28 free fermions in a decomino

· A B ·
C D E F
G H · I
J · · ·

A to J are unit squares. Spinless fermions fill the lowest 28 levels λₙ of the continuum −∇² in their union, which has hard walls. Bound each level and the total energy. Which level is sin πx sin πy?

Bounds are rounded outwards (lower ones down, upper ones up). Gaps and percentages come from the printed bounds.

With area 10, the Li–Yau bound on the sum is 2π×28²/10 ≥ 492.6. Cutting the region into rectangles, and freeing each side that isn't entirely wall, lowers every level. A rectangle's levels are π² times the sum of (half-waves/length)² along x and y:

piece | size | hard on | levels/π²
AB | 2×1 | left, right, top | (1/2)² + (1/2)² = 1/2; 1 + (1/2)² = 5/4; (1/2)² + (3/2)² = 5/2; (3/2)² + (1/2)² = 5/2; 1 + (3/2)² = 13/4; too high: 2² + (1/2)² = 17/4
CG | 1×2 | left, top | (1/2)² + (1/4)² = 5/16; (1/2)² + (3/4)² = 13/16; (1/2)² + (5/4)² = 29/16; (3/2)² + (1/4)² = 37/16; (3/2)² + (3/4)² = 45/16; (1/2)² + (7/4)² = 53/16; too high: (3/2)² + (5/4)² = 61/16
DEF | 3×1 | right | (1/6)² + 0 = 1/36; (1/2)² + 0 = 1/4; (5/6)² + 0 = 25/36; (1/6)² + 1 = 37/36; (1/2)² + 1 = 5/4; (7/6)² + 0 = 49/36; (5/6)² + 1 = 61/36; (3/2)² + 0 = 9/4; (7/6)² + 1 = 85/36; (3/2)² + 1 = 13/4; too high: (11/6)² + 0 = 121/36
H | 1×1 | right, bottom | (1/2)² + (1/2)² = 1/2; (1/2)² + (3/2)² = 5/2; (3/2)² + (1/2)² = 5/2; too high: (3/2)² + (3/2)² = 9/2
I, J | 1×1 | left, right, bottom | 1 + (1/2)² = 5/4; 1 + (3/2)² = 13/4; too high: 2² + (1/2)² = 17/4

Hard partitions raise every level:

piece | size | levels/π²
ABDE | 2×2 | (1/2)² + (1/2)² = 1/2; (1/2)² + 1 = 5/4; 1 + (1/2)² = 5/4; 1 + 1 = 2; (1/2)² + (3/2)² = 5/2; (3/2)² + (1/2)² = 5/2; 1 + (3/2)² = 13/4; (3/2)² + 1 = 13/4; (1/2)² + 2² = 17/4; 2² + (1/2)² = 17/4; (3/2)² + (3/2)² = 9/2; 1 + 2² = 5; 2² + 1 = 5; too high: (3/2)² + 2² = 25/4
CGJ | 1×3 | 1 + (1/3)² = 10/9; 1 + (2/3)² = 13/9; 1 + 1 = 2; 1 + (4/3)² = 25/9; 1 + (5/3)² = 34/9; 2² + (1/3)² = 37/9; 2² + (2/3)² = 40/9; 1 + 2² = 5; 2² + 1 = 5; too high: 2² + (4/3)² = 52/9
FI | 1×2 | 1 + (1/2)² = 5/4; 1 + 1 = 2; 1 + (3/2)² = 13/4; 2² + (1/2)² = 17/4; 1 + 2² = 5; 2² + 1 = 5; too high: 2² + (3/2)² = 25/4
H | 1×1 | 1 + 1 = 2; 1 + 2² = 5; 2² + 1 = 5; too high: 2² + 2² = 8

Crouzeix–Raviart levels μₙ on triangles of diameter at most h give 1/λₙ ≤ 1/μₙ + (0.1893h)² (Liu). This proves λ₃₃ ≥ 52.3, which lets the Lehmann–Goerisch method turn 32 piecewise polynomial Ritz functions into lower bounds. Level by level, there are four lower bounds and two upper ones:

n | ≥ cut | ≥ enclosing 4×4 box | ≥ Liu | ≥ Lehmann | ≤ Ritz | ≤ partitioned
1 | 0.27 | 1.23 | 3.55 | 3.5787 | 3.5789 | 4.94
2 | 2.46 | 3.08 | 5.36 | 5.3908 | 5.3909 | 10.97
3 | 3.08 | 3.08 | 8.86 | 8.9582 | 8.9583 | 12.34
4 | 4.93 | 4.93 | 9.83 | 9.9162 | 9.9163 | 12.34
5 | 4.93 | 6.16 | 11.47 | 11.5625 | 11.5626 | 12.34
6 | 6.85 | 6.16 | 12.27 | 12.3590 | 12.3591 | 14.26
7 | 8.01 | 8.01 | 13.12 | 13.2009 | 13.2010 | 19.74
8 | 10.14 | 8.01 | 16.29 | 16.3910 | 16.3911 | 19.74
9 | 12.33 | 10.48 | 16.68 | 16.8102 | 16.8103 | 19.74
10 | 12.33 | 10.48 | 19.60 | 19.7392 | 19.7393 | 19.74
11 | 12.33 | 11.10 | 20.70 | 20.9821 | 20.9823 | 24.68
12 | 12.33 | 12.33 | 21.76 | 21.9836 | 21.9838 | 24.68
13 | 13.43 | 12.33 | 23.49 | 23.7633 | 23.7635 | 27.42
14 | 16.72 | 15.42 | 25.35 | 25.6757 | 25.6759 | 32.08
15 | 17.88 | 15.42 | 27.19 | 27.5052 | 27.5054 | 32.08
16 | 22.20 | 16.03 | 27.87 | 28.2041 | 28.2043 | 32.08
17 | 22.82 | 16.03 | 29.88 | 30.3186 | 30.3191 | 37.29
18 | 23.30 | 17.88 | 31.17 | 31.6305 | 31.6310 | 40.58
19 | 24.67 | 17.88 | 32.71 | 33.1354 | 33.1361 | 41.95
20 | 24.67 | 19.73 | 34.74 | 35.2914 | 35.2924 | 41.95
21 | 24.67 | 20.97 | 35.71 | 36.3114 | 36.3125 | 41.95
22 | 24.67 | 20.97 | 38.18 | 38.9945 | 38.9964 | 43.87
23 | 27.75 | 22.82 | 38.85 | 39.6774 | 39.6794 | 44.42
24 | 32.07 | 22.82 | 40.36 | 41.1470 | 41.1502 | 49.35
25 | 32.07 | 24.67 | 42.05 | 42.8961 | 42.8994 | 49.35
26 | 32.07 | 24.67 | 43.77 | 44.6387 | 44.6444 | 49.35
27 | 32.07 | 25.29 | 43.87 | 44.7235 | 44.7294 | 49.35
28 | 32.69 | 25.29 | 45.07 | 45.9250 | 45.9337 | 49.35

Below, bracketing sums the cut and partitioned columns, and the finer Liu row and the last row sum theirs. The other rows are separate runs. Rows with a polynomial degree use Lehmann–Goerisch and Ritz, on meshes that are plain or graded towards the re-entrant corners. Liu's totals are compared with the last upper bound.

method | size | total ≥ | total ≤ | gap/upper | time
bracketing | 6 and 4 pieces | 493 | 858 | 43% | –
Liu, h = 0.35 | 444 edges | 596.1 | – | 18% | 0.1 s
Liu, h = 0.088 | 7536 edges | 719.7 | – | 1.5% | 1.8 s
degree 2 | 125 functions | no bound, as Ritz value 32 is 57.32 | 788.2 | – | 20 ms
degree 3 | 307 functions | 697 | 737 | 5.4% | 70 ms
degree 3, graded | 817 functions | 711 | 735 | 3.3% | 0.2 s
degree 5, graded | 3811 functions | 730.710 | 730.747 | 0.0051% | 0.7 s

The function sin πx sin πy vanishes on every grid line, so 2π² = 19.739… is an exact level. Only the enclosure of λ₁₀ contains it, so it is that level, and simple. It has 10 nodal domains, which is all that Courant's theorem allows.